Handy–Bessis bounds for a symmetric top in the potential 5 cos θ − 8 cos²θ, with M = 1 and K = −2

A symmetric top, whose axis is at an angle θ to a field, has H = J² + V with V = 5 cos θ − 8 cos²θ. Energies are in units of the rotational constant B, and leave out the constant (A − B)K². The angular momentum is M = 1 about the field and K = −2 about the axis, and J is not truncated. Bound the lowest level of this sector, E₀.

Bounds, including derived ones, are rounded outwards (lower ones down, upper ones up). Widths come from the printed numbers.

Let z = cos θ, with a prime for d/dz. The lowest state has no node, so μₜ = ∫zᵗ Gψ dz, with G = (1 − z)^(3/2) (1 + z)^(1/2), are the moments of a positive measure. For a test function Gh, (H − E)Gh = GR with
  R = (z² − 1)h″ + (6z + 2)h′ + (−8z² + 5z + 6 − E)h.
At E = E₀, ∫GRψ dz = 0. Taking h = zᵗ gives
  −8μₜ₊₂ + 5μₜ₊₁ + [(t + 2)(t + 3) − E]μₜ + 2tμₜ₋₁ − t(t − 1)μₜ₋₂ = 0
With μ₀ = 1, in terms of E and μ₁,
  μ₂ = 0.75 − 0.125E + 0.625μ₁
  μ₃ = (46 − 5E + 121μ₁ − 8Eμ₁)/64
  μ₄ = (1062 − 233E + 8E² + 1661μ₁ − 80Eμ₁)/512
  μ₅ = (18654 − 3117E + 80E² + 36193μ₁ − 3288Eμ₁ + 64E²μ₁)/4096
  μ₆ = (436790 − 98785E + 4952E² − 64E³ + 770293μ₁ − 60704Eμ₁ + 960E²μ₁)/32768

Their Hankel matrix must be positive, also when weighted by 1 − z². For instance,
  μ₂ − μ₁² = 0.75 − 0.125E + 0.625μ₁ − μ₁² ≥ 0
  μ₂μ₄ − μ₃² = (532 − 250E + 32E² − E³ + 518μ₁ − 170Eμ₁ + 5E²μ₁ − 792μ₁² + 192Eμ₁² − 8E²μ₁²)/512 ≥ 0
Where that fails, some h has R > 0, which the integral above forbids at E₀. At E = −1.5,
  h = z² + 0.4
  h′ = 2z
  h″ = 2
  R = −8z⁴ + 5z³ + 18.3z² + 6z + 1
R is positive for −1 < z < 1. As h > 0 too, the local energy E + R/h exceeds E, and E₀ > −1.5 (Barta).
At E = 0.5,
  h = z⁴ + 1.3z² − 0.84z + 0.8
  h′ = 4z³ + 2.6z − 0.84
  h″ = 12z² + 2.6
  R = −8z⁶ + 5z⁵ + 31.1z⁴ + 21.22z³ + 2.75z² − 0.46z + 0.12
R is positive for −1 < z < 1, with minimum 0.045 at z ≈ −0.526. Also h > 0, so E₀ > 0.5.
At E = 3,
  h = −z² + 4z − 1
  h′ = −2z + 4
  h″ = −2
  R = 8z⁴ − 37z³ + 11z² + 27z + 7
R is positive for −1 < z < 1, with minimum 0.52 at z ≈ −0.387. Here h changes sign at z ≈ 0.268. Kept only where h < 0, so that hR < 0, the test function is a trial state of energy below E, so E₀ < 3.
At E = 0.8,
  h = −z⁴ + 2z³ − 2z² + 2.6z − 1.73
  h′ = −4z³ + 6z² − 4z + 2.6
  h″ = −12z² + 12z − 4
  R = 8z⁶ − 21z⁵ − 15.2z⁴ + 19.6z³ + 12.44z² + 0.47z + 0.204
R is positive for −1 < z < 1, with minimum 0.066 at z ≈ −0.689. Here h < 0, so the local energy E + R/h is below E, and E₀ < 0.8.
The table has the best bounds found as more moments are used, each with an exactly checked h. Diagonalization guides the search for E. The interval's width is relative to the first excitation energy in this sector, E₁ − E₀ ≈ 8.27.

moments up to | matrix size | E₀ | width | seconds
z² | 2 | [−7.1, 6.8] | 1.7 | 0.02
z⁴ | 3 | [−0.9, 2.4] | 0.40 | 0.02
z⁶ | 4 | [0.54, 0.76] | 0.027 | 0.02
z⁸ | 5 | [0.6436, 0.6511] | 9.1×10⁻⁴ | 0.03
z¹⁰ | 6 | [0.64702, 0.64720] | 2.2×10⁻⁵ | 0.03
z¹² | 7 | [0.6471018, 0.6471044] | 3.1×10⁻⁷ | 0.04
z¹⁴ | 8 | [0.64710297, 0.64710301] | 4.8×10⁻⁹ | 0.04

With moments up to z⁶: without the matrix weighted by 1 − z², only E₀ ≤ 1.4 is found.

Perturbation theory about the free top multiplies its lowest state by 1 + h₁ + h₂ + …, with
  h₁ = (−17z + 8z²)/14
  h₂ = (−9987z + 23685z² − 20972z³ + 4704z⁴)/37044
Its partial sums, of the terms as rounded, compare with the best bounds on E₀ as follows.

order | energy term | sum | (sum − nearer bound)/(E₁ − E₀)
0 and 1 | 17/7 ≈ 2.42857 | 2.42857 | 0.22
2 | −5612/3087 ≈ −1.81795 | 0.61062 | −0.0044
3 | ≈ −0.25737 | 0.35325 | −0.036
4 | ≈ 0.29045 | 0.64370 | −4.1×10⁻⁴
5 | ≈ 0.11972 | 0.76342 | 0.014
6 | ≈ −0.10204 | 0.66138 | 0.0017

Let E* be the lowest level for M = 2. With test functions (1 − z)² h,
  R = (z² − 1)h″ + (6z + 4)h′ + (−8z² + 5z + 6 − E)h
  −8μₜ₊₂ + 5μₜ₊₁ + [(t + 2)(t + 3) − E]μₜ + 4tμₜ₋₁ − t(t − 1)μₜ₋₂ = 0
  μ₂ = 0.75 − 0.125E + 0.625μ₁
  μ₃ = (62 − 5E + 121μ₁ − 8Eμ₁)/64
  μ₄ = (1142 − 233E + 8E² + 1917μ₁ − 80Eμ₁)/512
At E = −3.08,
  h = z⁴ + z³ + 1.7z² − 0.07z + 0.505
  h′ = 4z³ + 3z² + 3.4z − 0.07
  h″ = 12z² + 6z + 3.4
  R = −8z⁶ − 3z⁵ + 36.48z⁴ + 58.14z³ + 34.846z² + 9.0694z + 0.9054
R is positive for −1 < z < 1, with minimum 0.0070 at z ≈ −0.749. Also h > 0, so E* > −3.08.
At E = −2.96,
  h = −z⁴ + 2z³ + 2.6z − 0.83
  h′ = −4z³ + 6z² + 2.6
  h″ = −12z² + 12z
  R = 8z⁶ − 21z⁵ − 34.96z⁴ + 29.12z³ + 55.64z² + 22.746z + 2.9632
R is positive for −1 < z < 1, with minimum 0.020 at z ≈ −0.871. Here h changes sign at z ≈ 0.301, so E* < −2.96.
Moments up to z¹⁴ put E* in [−3.03785681, −3.03785680], and E* − E₀ in [−3.68495982, −3.68495977].